Rabi model with a Stark term and a Kerr term: lowest level of a sector

A doublet (σz = ±1, σ₊ = σ₋† = |↑⟩⟨↓|) couples to an untruncated oscillator a. In units of a's quantum,
H = a†a + 0.5σz + 0.5σz a†a + 0.25a†²a² + (a + a†)(σ₊ + σ₋).
Enclose the lowest energy E among the states that H connects to |0,↓⟩ (no quanta).

Bounds, which may include a small safety margin, are rounded outwards (lower ones down, upper ones up). Gaps, misses and percentage errors come from the printed numbers.

aσ₊ annihilates |0,↓⟩, and a†σ₊ and a†σ₋ alternately generate |0,↓⟩, |1,↑⟩, |2,↓⟩, |3,↑⟩, |4,↓⟩, …. In this chain d(n) = ⟨n|H|n⟩ and β(n) = ⟨n−1|H|n⟩², counting sites from 0.
|2j,↓⟩: d(2j) = 2j − 0.5 − 0.5(2j) + 0.25(2j)(2j−1) = j² + 0.5j − 0.5, β(2j) = 2j.
|2j+1,↑⟩: d(2j+1) = (2j+1) + 0.5 + 0.5(2j+1) + 0.25(2j+1)(2j) = j² + 3.5j + 2, β(2j+1) = 2j+1.
Thus d = −0.5, 2, 1, 6.5, 4.5, 13, 10, 21.5, … and β = 0, 1, 2, 3, 4, 5, 6, 7, ….

For any weight q > 0, a link can lower the energy by at most qψ(n)² + (β/q)ψ(n−1)², by a completed square. So H ≥ diag R, with R(n) = d(n) − q(n) − β(n+1)/q(n+1) and q(0) = 0. The weights q(2j) = 0.625(2j) and q(2j+1) = 1.6(2j+1) give
R(2j) = j² + 0.5j − 0.5 − 0.625(2j) − 0.625 = j² − 0.75j − 1.125,
R(2j+1) = j² + 3.5j + 2 − 1.6(2j+1) − 1.6 = j² + 0.3j − 1.2.
So R = −1.125, −1.2, −0.875, 0.1, 1.375, … and E ≥ R(1) = −1.2.

Now keep sites 0 to 5 exact. For the tail, q(2j) = 1.25(2j) and q(2j+1) = 2(2j+1) give
R(2j) = j² + 0.5j − 0.5 − 1.25(2j) − 0.5 = j² − 2j − 1,
R(2j+1) = j² + 3.5j + 2 − 2(2j+1) − 0.8 = j² − 0.5j − 0.8.
Beyond site 5, R(n) ≥ R(6) = 2 ≥ x = −1.054, so there the pivots of H − x, eliminated inwards by p(n) = d(n) − x − β(n+1)/p(n+1), are at least q(n). From q(6) = 7.5, rounding down:
p(5): 14.054 − 6/7.5 → 13.254
p(4): 5.554 − 5/13.254 → 5.176
p(3): 7.554 − 4/5.176 → 6.781
p(2): 2.054 − 3/6.781 → 1.611
p(1): 3.054 − 2/1.611 → 1.812
p(0): 0.554 − 1/1.812 → 0.002
All are positive, so E ≥ −1.054. The state ψ = (50, −28, 24, −6, 2) has Σψ² = 3900 and Σdψ² = −1250 + 1568 + 576 + 234 + 18 = 1146, and the links subtract 2(1400√1 + 672√2 + 144√3 + 12√4) ≥ 5247.5, so ⟨H⟩ ≤ (1146 − 5247.5)/3900 ≤ −1.051.

The coupling lowers the level by S = d(0) − E ≈ 0.552. Each row is a separate certificate, whose pivots keep more digits than the worked ones.
last site kept | lower (pivots) | upper (chain cut there) | gap/S | time
1 | −2.00 (tail) | −0.85 | 2.1 | 3 ms
2 | −1.062 | −0.999 | 0.11 | 3 ms
3 | −1.0528 | −1.0457 | 0.013 | 3 ms
4 | −1.05263 | −1.05192 | 0.0013 | 3 ms
6 | −1.0524307 | −1.0524296 | 2.0e-6 | 3 ms
7 | −1.052430284 | −1.052430259 | 4.5e-8 | 4 ms
(tail): set by the least R further out.

The bound −1.2 misses by 27% of S, of which 77% is ⟨R⟩ − R(1) and 23% the dropped squares. Uncertified, ⟨a†a⟩ ≈ 0.534 and ⟨σz⟩ ≈ −0.589.

Second-order perturbation theory about site 0 gives −0.5 − 1/2.5 ≈ −0.90000, which is too high by 28% of S. Fourth order adds (1/2.5²)(1/2.5 − 2/1.5) ≈ −0.14933, and the sum, −1.04933, is too high by 0.56% of S. Without the odd links (rotating-wave approximation) the lowest level is the unpaired |0,↓⟩, at −0.5, which is too high by 100% of S.

With the couplings scaled by λ, new round weights, and the miss and S taken from each row's upper bound:
λ | bound from the least R | E | its miss/S
0.25 | −0.53125 | [−0.52560, −0.52559] | 22%
0.5 | −0.6250 | [−0.6099, −0.6098] | 14%
1.5 | −2.250 | [−1.920, −1.919] | 23%
2 | −3.500 | [−3.041, −3.040] | 18%
3 | −6.500 | [−5.738, −5.737] | 15%